Freezing one spin at a time: a lower bound for the dianion of cyclooctatetraene in the Hubbard model

The neutral parent is C₈H₈, with the SMILES C1=CC=CC=CC=C1. Its eight carbons, numbered in that order, have one π orbital each, and the eight bonds are 1–2–…–8 and 1–8. The Hamiltonian is H = −t Σ hᵢⱼ + U Σ nᵢ↑nᵢ↓, where hᵢⱼ = Σσ (c†ᵢσ cⱼσ + h.c.) hops along a bond. Here t = 1 and U = 4, so energies are in units of t.

We bound E₀, the lowest energy of this finite lattice model with 10 π electrons, from below using only 8×8 matrices.

Bounds are rounded outwards (lower ones down, upper ones up), unless marked “about”. Gaps and percentages come from the printed numbers.

The Hückel levels are ±2, ±1.414 (twice) and 0 (twice), so 10 free electrons close a shell below a gap of 1.414. Minimizing the one-body part and the interaction separately gives about −1.66. From above, the best determinant found, which breaks spin symmetry with |n↑ − n↓| up to 0.57, gives 2.653 and a Lanczos vector of spin 0 over 3136 determinants gives E₀ ≤ 1.328, a correlation energy of 1.325.

Every multiplet has a state with five electrons of each spin. Write H = H↑ + H↓, where H↑ has the up spins' one-body terms and half of the interaction. The down electrons don't move in H↑ (a Falicov–Kimball model), so its minimum is found by freezing them on five atoms, raising those by 2, and filling the lowest five levels. H↓ has the same minimum. There are 56 patterns, in 5 symmetry classes, and all were bounded in interval arithmetic in <0.01 s. A bond is cut if just one of its ends holds a frozen electron.

frozen on | equivalent patterns | bonds cut | moving electrons there | energy ≥
{1, 2, 4, 5, 7} | 8 | 6 | 2.41 | 0.5837
{1, 2, 3, 4, 6} | 16 | 4 | 2.39 | 0.5869
{1, 2, 3, 5, 6} | 16 | 4 | 2.37 | 0.6029
{1, 2, 3, 4, 5} | 8 | 2 | 2.32 | 0.6296
{1, 2, 3, 5, 7} | 8 | 6 | 2.49 | 0.7109

With {1, 2, 4, 5, 7} frozen, the filled levels are −1.086, −0.732, −0.481, 1.311 and 1.572, and the next is 2.732. No pattern cuts more than its six bonds. Before rounding, the filled levels add up to the table's first energy, so E₀ ≥ 2×0.5837 = 1.1674. That closes 95% of the distance from −1.66 to the upper bound and leaves 12% of the correlation energy. A term Σ wᵢ(nᵢ↑ − nᵢ↓) can be moved from one half to the other, but all atoms are equivalent and the bound is concave in w, so that gains nothing. For other U and electron numbers N the same steps give:

U | N | a lowest pattern at w = 0 | bonds cut | E₀ ≥ | E₀ ≤ (determinant)
−4 | 10 | {1, 2, 4, 5, 7} | 6 | −24.599 | −22.998
0.5 | 10 | {1, 2, 4, 5, 7} | 6 | −8.129 | −8.094
2 | 10 | {1, 2, 4, 5, 7} | 6 | −3.894 | −3.406
8 | 10 | {1, 2, 3, 4, 5} | 2 | 9.905 | 12.137
16 | 10 | {1, 2, 3, 4, 5} | 2 | 26.215 | 28.473
4 | 8 | {1, 3, 5, 7} | 8 | −5.401 | −3.748
4 | 12 | {1, 2, 3, 4, 5, 6} | 2 | 9.635 | 10.594